A sum of squares for a multi-spin Ising model in a transverse field on a graph of six sites and eight bonds

Each site has a spin ½ with Pauli matrices X, Y, Z, and a string is a product of these. Enclose the lowest eigenvalue E₀ of
  (a) H = 3Z₁Z₂Z₃Z₅ + 3Z₂Z₄Z₅Z₆ + 3Z₃Z₅Z₆ − 5X₁ − 5X₂ − 2X₃ − 5X₄ − 2X₅ − 2X₆
  (b) H = −2Z₁Z₂Z₃Z₅ − 2Z₂Z₄Z₅Z₆ − 2Z₃Z₅Z₆ − 5X₁ − 5X₂ − 5X₃ − 5X₄ − 5X₅ − 5X₆

Bounds are rounded outwards (lower ones down, upper ones up). Unless stated otherwise, percentages come from the rounded numbers as printed.

(a) Giving each term its own lowest eigenvalue, E₀ ≥ −30. The aim is to write the energy as a constant plus squares A†A, whose means cannot be negative. H is unchanged by the site permutation (1 4)(3 6). Average the ground state over the group that this generates, and write ≃ between operators that then have equal means. Then H ≃ 6Z₁Z₂Z₃Z₅ + 3Z₃Z₅Z₆ − 10X₁ − 5X₂ − 4X₃ − 2X₅. In A†A, two strings with real coefficients leave a cross term only if they commute, and a relative factor i reverses that. Take
  A₁ = 6 + 3Z₃Z₅Z₆ − 4X₃ − 2X₅
    A₁² = 65 + 36Z₃Z₅Z₆ − 48X₃ − 24X₅ + 16X₃X₅
  A₂ = 3X₁ − 3X₂ + iY₂Z₄Z₅Z₆
    A₂†A₂ = 19 − 18X₁X₂ + 6Z₂Z₄Z₅Z₆ ≃ 19 − 18X₁X₂ + 6Z₁Z₂Z₃Z₅
  A₃ = 3 + Z₂Z₄Z₅Z₆ − X₂ − 2X₄
    A₃² = 15 + 6Z₂Z₄Z₅Z₆ − 6X₂ − 12X₄ + 4X₂X₄ ≃ 15 + 6Z₁Z₂Z₃Z₅ − 6X₂ − 12X₁ + 4X₁X₂
Let W = A₁² + 2A₂†A₂ + 10A₃², and compare it with the energy term by term:
operator | coefficient in W | in 12H
Z₁Z₂Z₃Z₅ | 2·6 + 10·6 = 72 | 72
Z₃Z₅Z₆ | 36 | 36
X₁ | 10·(−12) = −120 | −120
X₂ | 10·(−6) = −60 | −60
X₃ | −48 | −48
X₅ | −24 | −24
X₃X₅ | 16 | 0
X₁X₂ | 2·(−18) + 10·4 = 4 | 0
1 | 65 + 2·19 + 10·15 = 253 | 0
So 12H ≃ W − 253 − 16X₃X₅ − 4X₁X₂. As ⟨W⟩ ≥ 0 and no string's mean exceeds 1 in size, E₀ ≥ (−253 − 16 − 4)/12 = −91/4 = −22.75.

For an upper bound, start from the state with X₁ = X₂ = X₃ = X₄ = X₅ = X₆ = 1. With c = cos θ and s = sin θ, U = exp(iθG/2) has U†PU = cP + i·sPG if P anticommutes with G. Apply U in turn for
  G = Z₃Z₅Y₆, c₁ = 15/17, s₁ = −8/17
  G = Y₂Z₄Z₅Z₆, c₂ = 40/41, s₂ = −9/41
  G = Y₁Z₂Z₃Z₅, c₃ = 40/41, s₃ = −9/41
Only products of the fixed strings have nonzero means in the starting state, so ⟨Z₁Z₂Z₃Z₅⟩ = s₃ = −9/41, ⟨Z₂Z₄Z₅Z₆⟩ = s₂ = −9/41, ⟨Z₃Z₅Z₆⟩ = s₁ = −8/17, ⟨X₁⟩ = c₃ = 40/41, ⟨X₂⟩ = c₂c₃ = 1600/1681, ⟨X₃⟩ = c₁c₃ = 600/697, ⟨X₄⟩ = c₂ = 40/41, ⟨X₅⟩ = c₁c₂c₃ = 24000/28577, ⟨X₆⟩ = c₁c₂ = 600/697. This gives ⟨H⟩ = 3·(−9/41) + 3·(−9/41) + 3·(−8/17) − 5·(40/41) − 5·(1600/1681) − 2·(600/697) − 5·(40/41) − 2·(24000/28577) − 2·(600/697) ≤ −22.3670.

Hence −22.75 ≤ E₀ ≤ −22.3670, a gap of 1.7% of the trial energy's depth below the spectrum's mean (at 0). Numerically (uncertified) E₀ ≈ −22.3840, so the lower bound has 96% of the slack. Of the unrounded lower bound's slack in the ground state, in shares rounded to add up, the squares in turn hold 45%, 6%, 37%, and the leftover terms 12%.

(b) Term by term, E₀ ≥ −36. Average as before. Then H ≃ −4Z₁Z₂Z₃Z₅ − 2Z₃Z₅Z₆ − 10X₁ − 5X₂ − 10X₃ − 5X₅. Take
  A₁ = 5 − 5X₄ − iZ₂Y₄Z₅Z₆
    A₁†A₁ = 51 − 50X₄ − 10Z₂Z₄Z₅Z₆ ≃ 51 − 50X₁ − 10Z₁Z₂Z₃Z₅
  A₂ = 8 − Z₂Z₄Z₅Z₆ − Z₃Z₅Z₆ − 2X₅ − 5X₆
    A₂² = 95 − 16Z₂Z₄Z₅Z₆ − 16Z₃Z₅Z₆ − 32X₅ − 80X₆ + 2Z₂Z₃Z₄ + 20X₅X₆ ≃ 95 − 16Z₁Z₂Z₃Z₅ − 16Z₃Z₅Z₆ − 32X₅ − 80X₃ + 2Z₁Z₂Z₆ + 20X₃X₅
Let W = 8A₁†A₁ + 5A₂²:
operator | in W | in 40H
Z₁Z₂Z₃Z₅ | 8·(−10) + 5·(−16) = −160 | −160
Z₃Z₅Z₆ | 5·(−16) = −80 | −80
X₁ | 8·(−50) = −400 | −400
X₂ | 0 | −200
X₃ | 5·(−80) = −400 | −400
X₅ | 5·(−32) = −160 | −200
Z₁Z₂Z₆ | 5·2 = 10 | 0
X₃X₅ | 5·20 = 100 | 0
1 | 8·51 + 5·95 = 883 | 0
So 40H ≃ W − 883 − 200X₂ − 40X₅ − 10Z₁Z₂Z₆ − 100X₃X₅. Thus E₀ ≥ (−883 − 200 − 40 − 10 − 100)/40 = −30.825.

For an upper bound, take these blocks side by side (unnormalized, with Z = 1 on ↑):
  |↑↑↑⟩ + |↑↑↓⟩ + |↑↓↑⟩ + |↑↓↓⟩ + |↓↑↑⟩ + |↓↑↓⟩ + |↓↓↑⟩ + |↓↓↓⟩ on sites 1, 2 and 4, with ⟨X₁⟩ = ⟨X₂⟩ = ⟨X₄⟩ = 1, ⟨Z₁Z₂⟩ = ⟨Z₂Z₄⟩ = 0
  7|↑↑↑⟩ + 6|↑↑↓⟩ + 6|↑↓↑⟩ + 7|↑↓↓⟩ + 6|↓↑↑⟩ + 7|↓↑↓⟩ + 7|↓↓↑⟩ + 6|↓↓↓⟩ on sites 3, 5 and 6, with ⟨X₃⟩ = ⟨X₅⟩ = ⟨X₆⟩ = 84/85, ⟨Z₃Z₅⟩ = ⟨Z₅Z₆⟩ = 0, ⟨Z₃Z₅Z₆⟩ = 13/85
A term's mean is the product of its parts' means in the blocks. This gives ⟨H⟩ = −2·(13/85) − 5 − 5 − 5·(84/85) − 5 − 5·(84/85) − 5·(84/85) = −2561/85 ≤ −30.1294.

Hence −30.825 ≤ E₀ ≤ −30.1294, a gap of 2.3% of the trial energy's depth below the spectrum's mean (at 0). Numerically E₀ ≈ −30.3348, so the lower bound has 70% of the slack. The squares hold 10%, 23%, and the leftover terms 67%.